The first electron miniband of a GaAs/AlGaAs superlattice with eight layers in 40 nm

At zero in-plane momentum, an electron's envelope u(z) has H = −(d/dz) p (d/dz) + V, with p = (38.1/m) meV nm² for a relative mass m. These model layers repeat without end:

layer | material | d (nm) | V (meV) | m
1 | Al0.2Ga0.8As | 3.5 | 165 | 0.084
2 | GaAs | 8 | 0 | 0.067
3 | Al0.2Ga0.8As | 3 | 165 | 0.084
4 | GaAs | 6 | 0 | 0.067
5 | Al0.1Ga0.9As | 4 | 85 | 0.075
6 | Al0.2Ga0.8As | 3.5 | 165 | 0.084
7 | GaAs | 8 | 0 | 0.067
8 | Al0.1Ga0.9As | 4 | 85 | 0.075

Enclose miniband 1 for all Bloch vectors, in meV.

All bounds are rounded outwards (lower ones down, upper ones up). Widths, gaps and percentages come from the printed bounds.

A free (Neumann) cut lets u jump, so it can only lower the levels. A hard (Dirichlet) one forces u = 0, and can only raise them. Neither leaves any dependence on the Bloch vector. Cutting all eight interfaces leaves boxes with levels V + p(jπ/d)², from j = 0 if free and j = 1 if hard. Here p ≈ 453.6, 569, 453.6, 569, 508, 453.6, 569, 508 and pπ²/d² ≈ 365, 87.7, 497, 156, 313, 365, 87.7, 313. Rounded outwards, the free levels start 0, 0 and the hard ones 88, 88.

Cutting through the middles of layers 1, 3 and 6 leaves three wells.

between layers | lowest free levels ≥ | lowest hard levels ≤
1 and 3 | 30.41, 118.91 | 45.48
3 and 6 | 40.12 | 52.22
6 and 1 | 30.48 | 36.29, 131.78

Sorted, these put miniband 1 in [30.41, 36.29] and miniband 2 above 30.48, which doesn't separate them.

Each level is certified by a count. A layer's solution with end values u and w gives ⟨H − E⟩ = a(u² + w²) − 2buw, where q = √(|E − V|/p), a = pq cot qd and b = pq/sin qd (hyperbolic if E < V). Adding these forms gives an exact Schur complement, a cyclic matrix in which neighbouring interfaces couple by −b (the last by +b if u is antiperiodic). So the levels below E number Σ ⌊qd/π⌋, over layers with E > V, plus that matrix's negative pivots (Wittrick–Williams).

By Floquet theory the bottom of miniband 1 is the first periodic level. At E = 32.81, with p and q unrounded in the later columns:

layer | E − V | q | qd | a | b
1 | −132.19 | 0.5399 | 1.889 | 256.3123 | 75.7520
2 | 32.81 | 0.2402 | 1.922 | −49.9882 | 145.4526
3 | −132.19 | 0.5399 | 1.620 | 264.8419 | 100.9140
4 | 32.81 | 0.2402 | 1.441 | 17.7994 | 137.7478
5 | −52.19 | 0.3205 | 1.282 | 189.9865 | 97.8895
6 | −132.19 | 0.5399 | 1.889 | 256.3123 | 75.7520
7 | 32.81 | 0.2402 | 1.922 | −49.9882 | 145.4526
8 | −52.19 | 0.3205 | 1.282 | 189.9865 | 97.8895

From the interface before layer 1, the diagonal is 446.2988, 206.3241, 214.8537, 282.6413, 207.7859, 446.2988, 206.3241, 139.9983 and the corner entry −97.8895. These rounded entries have pivots 446, 193, 105, 186, 106, 356, 190, 0.011, of the same signs as the exact ones, so the count is 0 + 0 = 0 and the bottom is above 32.81.

The top of miniband 1 is the first antiperiodic level. At E = 33.13:

layer | E − V | q | qd | a | b
1 | −131.87 | 0.5392 | 1.887 | 256.056 | 75.842
2 | 33.13 | 0.2414 | 1.931 | −51.691 | 146.668
3 | −131.87 | 0.5392 | 1.618 | 264.603 | 101.006
4 | 33.13 | 0.2414 | 1.448 | 16.908 | 138.295
5 | −51.87 | 0.3195 | 1.278 | 189.635 | 98.038
6 | −131.87 | 0.5392 | 1.887 | 256.056 | 75.842
7 | 33.13 | 0.2414 | 1.931 | −51.691 | 146.668
8 | −51.87 | 0.3195 | 1.278 | 189.635 | 98.038

From the interface before layer 1, the diagonal is 445.691, 204.365, 212.912, 281.511, 206.543, 445.691, 204.365, 137.944 and the corner entry 98.038. These rounded entries have pivots 446, 191, 101, 180, 100, 350, 188, −0.080, of the same signs as the exact ones, so the count is 0 + 1 = 1 and the top is below 33.13.

Bisecting on the same count gives the levels for each choice of cut:

cut at | bottom ≥ | top ≤ | excess over the last row's width | time
every interface | 0 | 88 | 2.8×10⁴% | –
every barrier | 30.41 | 36.29 | 1761% | 0.3 s
middle of layer 1 only | 32.533 | 33.447 | 189% | 0.1 s on average
middle of layer 2 only | 32.808 | 33.231 | 34% | –
middle of layer 3 only | 32.368 | 33.162 | 151% | –
middle of layer 4 only | 32.810 | 33.126 | none to these digits | –
middle of layer 5 only | 32.632 | 33.181 | 74% | –
middle of layer 6 only | 30.56 | 34.73 | 1220% | –
middle of layer 7 only | 29.89 | 35.18 | 1574% | –
middle of layer 8 only | 27.82 | 35.26 | 2254% | –
no cut | 32.810 | 33.126 | – | 0.1 s

The free cut in layer 6 loses about 2.3 at the bottom. Adding γu² just after it and subtracting γu² just before it changes nothing in the uncut crystal, but makes the bound 32.075 at γ = 100, 32.808 at γ = 200 and −190.038 at γ = 400 meV nm. These γ are chosen from the uncut crystal's edge state, as about half, once and twice its p(du/dz)/u ≈ 202 there.

With no cut, the bottom is also at most 32.811 and the top at least 33.125, so the width lies in [0.314, 0.316]. Miniband 2 starts in [35.264, 35.265], so the gap above lies in [2.138, 2.140].